Anticommuting sets for the transverse-field Ising model on a bow tie

Each site has a spin ½ with Pauli matrices X, Y, Z, and a string is a product of these. Enclose the lowest eigenvalue E₀ of
  (a) H = −Z₁Z₂ − Z₁Z₃ − Z₂Z₃ − Z₃Z₄ − Z₃Z₅ − Z₄Z₅ − 5X₁ − 5X₂ − 5X₃ − 5X₄ − 5X₅
  (b) H = −2Z₁Z₂ − 2Z₁Z₃ − 2Z₂Z₃ − 2Z₃Z₄ − 2Z₃Z₅ − 2Z₄Z₅ − 4X₁ − 4X₂ − 5X₃ − 4X₄ − 4X₅

Bounds are rounded outwards (lower ones down, upper ones up). Percentages come from the rounded numbers as printed.

(a) Giving each term its own lowest eigenvalue, E₀ ≥ −31. These terms anticommute:
  Z₁Z₂ with X₁, X₂
  Z₁Z₃ with X₁, X₃
  Z₂Z₃ with X₂, X₃
  Z₃Z₄ with X₃, X₄
  Z₃Z₅ with X₃, X₅
  Z₄Z₅ with X₄, X₅
A sum Σ aP of mutually anticommuting strings squares to Σ a², so it is at least −√(Σ a²). Splitting the terms into such groups,
  −5X₁ − Z₁Z₂ ≥ −√(25 + 1) = −√26
  −5X₂ − Z₂Z₃ ≥ −√(25 + 1) = −√26
  −5X₃ − Z₁Z₃ ≥ −√(25 + 1) = −√26
  −5X₄ − Z₃Z₄ ≥ −√(25 + 1) = −√26
  −5X₅ − Z₃Z₅ ≥ −√(25 + 1) = −√26
  −Z₄Z₅ ≥ −1
and E₀ ≥ −1 − 5√26 ≥ −26.4951.

Putting a = ⟨P⟩ gives Σ⟨P⟩² ≤ 1 on any such set. These inequalities can be added with weights, even where the sets overlap. The weighted sets
  4 × {Z₁Z₂, X₁}
  1 × {Z₁Z₂, X₂}
  2 × {Z₁Z₃, X₁}
  3 × {Z₁Z₃, X₃}
  5 × {Z₂Z₃, X₂}
  3 × {Z₃Z₄, X₃}
  2 × {Z₃Z₄, X₄}
  5 × {Z₃Z₅, X₅}
  4 × {Z₄Z₅, X₄}
  1 × {Z₄Z₅, X₅}
add up to 5⟨Z₁Z₂⟩² + 5⟨Z₁Z₃⟩² + 5⟨Z₂Z₃⟩² + 5⟨Z₃Z₄⟩² + 5⟨Z₃Z₅⟩² + 5⟨Z₄Z₅⟩² + 6⟨X₁⟩² + 6⟨X₂⟩² + 6⟨X₃⟩² + 6⟨X₄⟩² + 6⟨X₅⟩² ≤ 30. By Cauchy–Schwarz, with each squared coupling divided by its coefficient in that sum,
  ⟨H⟩² ≤ 30·(1/5 + 1/5 + 1/5 + 1/5 + 1/5 + 1/5 + 25/6 + 25/6 + 25/6 + 25/6 + 25/6) = 661,
so E₀ ≥ −√661 ≥ −25.7100.

For an upper bound, take these blocks side by side (unnormalized, with Z = 1 on ↑):
  |↑↑⟩ + |↑↓⟩ + |↓↑⟩ + |↓↓⟩ on sites 1 and 2, with ⟨X₁⟩ = ⟨X₂⟩ = 1, ⟨Z₁⟩ = ⟨Z₂⟩ = ⟨Z₁Z₂⟩ = 0
  5|↑↑↑⟩ + 4|↑↑↓⟩ + 4|↑↓↑⟩ + 4|↑↓↓⟩ + 4|↓↑↑⟩ + 4|↓↑↓⟩ + 4|↓↓↑⟩ + 5|↓↓↓⟩ on sites 3, 4 and 5, with ⟨X₃⟩ = ⟨X₄⟩ = ⟨X₅⟩ = 72/73, ⟨Z₃⟩ = 0, ⟨Z₃Z₄⟩ = ⟨Z₃Z₅⟩ = ⟨Z₄Z₅⟩ = 9/73
A term's mean is the product of its parts' means in the blocks. This gives ⟨H⟩ = −9/73 − 9/73 − 9/73 − 5 − 5 − 5·(72/73) − 5·(72/73) − 5·(72/73) = −1837/73 ≤ −25.1643.

Hence −25.7100 ≤ E₀ ≤ −25.1643, a gap of 2.2% of the trial energy's depth below the spectrum's mean (at 0). Numerically (uncertified) E₀ ≈ −25.3318, so the lower bound has 69% of the slack. In the numerical ground state the sets have Σ⟨P⟩² ≈ 0.99, 0.99, 0.99, 0.97, 0.99, 0.97, 0.99, 0.99, 0.99, 0.99. Equality in the bound would need, among other things, ⟨Z₁Z₂⟩ ≈ 0.23, ⟨Z₄Z₅⟩ ≈ 0.23 and ⟨Z₁Z₃⟩ ≈ 0.23, where that state has 0.12, 0.12 and 0.12.

(b) Term by term, E₀ ≥ −33. Grouping the terms,
  −4X₁ − 2Z₁Z₂ ≥ −√(16 + 4) = −2√5
  −4X₂ − 2Z₂Z₃ ≥ −√(16 + 4) = −2√5
  −5X₃ − 2Z₁Z₃ ≥ −√(25 + 4) = −√29
  −4X₄ − 2Z₃Z₄ ≥ −√(16 + 4) = −2√5
  −4X₅ − 2Z₃Z₅ ≥ −√(16 + 4) = −2√5
  −2Z₄Z₅ ≥ −2
and E₀ ≥ −2 − 8√5 − √29 ≥ −25.2738.

The weighted sets
  4 × {Z₁Z₂, X₁}
  1 × {Z₁Z₂, X₂}
  1 × {Z₁Z₃, X₁}
  3 × {Z₁Z₃, X₃}
  4 × {Z₂Z₃, X₂}
  3 × {Z₃Z₄, X₃}
  1 × {Z₃Z₄, X₄}
  4 × {Z₃Z₅, X₅}
  4 × {Z₄Z₅, X₄}
  1 × {Z₄Z₅, X₅}
add up to 5⟨Z₁Z₂⟩² + 4⟨Z₁Z₃⟩² + 4⟨Z₂Z₃⟩² + 4⟨Z₃Z₄⟩² + 4⟨Z₃Z₅⟩² + 5⟨Z₄Z₅⟩² + 5⟨X₁⟩² + 5⟨X₂⟩² + 6⟨X₃⟩² + 5⟨X₄⟩² + 5⟨X₅⟩² ≤ 26. By Cauchy–Schwarz,
  ⟨H⟩² ≤ 26·(4/5 + 4/4 + 4/4 + 4/4 + 4/4 + 4/5 + 16/5 + 16/5 + 25/6 + 16/5 + 16/5) = 8801/15,
so E₀ ≥ −24.2226.

For an upper bound, take these blocks side by side:
  4|↑↑⟩ + 3|↑↓⟩ + 3|↓↑⟩ + 4|↓↓⟩ on sites 1 and 2, with ⟨X₁⟩ = ⟨X₂⟩ = 24/25, ⟨Z₁⟩ = ⟨Z₂⟩ = 0, ⟨Z₁Z₂⟩ = 7/25
  5|↑↑↑⟩ + 3|↑↑↓⟩ + 3|↑↓↑⟩ + 3|↑↓↓⟩ + 3|↓↑↑⟩ + 3|↓↑↓⟩ + 3|↓↓↑⟩ + 5|↓↓↓⟩ on sites 3, 4 and 5, with ⟨X₃⟩ = ⟨X₄⟩ = ⟨X₅⟩ = 12/13, ⟨Z₃⟩ = 0, ⟨Z₃Z₄⟩ = ⟨Z₃Z₅⟩ = ⟨Z₄Z₅⟩ = 4/13
This gives ⟨H⟩ = −2·(7/25) − 2·(4/13) − 2·(4/13) − 2·(4/13) − 4·(24/25) − 4·(24/25) − 5·(12/13) − 4·(12/13) − 4·(12/13) = −7178/325 ≤ −22.0861.

Hence −24.2226 ≤ E₀ ≤ −22.0861, a gap of 9.7% of the trial energy's depth below the spectrum's mean (at 0). Numerically E₀ ≈ −22.7624, so the lower bound has 68% of the slack. In the ground state the sets have Σ⟨P⟩² ≈ 0.94, 0.94, 0.94, 0.83, 0.94, 0.83, 0.94, 0.94, 0.94, 0.94. Equality in the bound would need, among other things, ⟨Z₁Z₃⟩ ≈ 0.54, ⟨Z₂Z₃⟩ ≈ 0.54 and ⟨Z₃Z₄⟩ ≈ 0.54, where that state has 0.33, 0.33 and 0.33.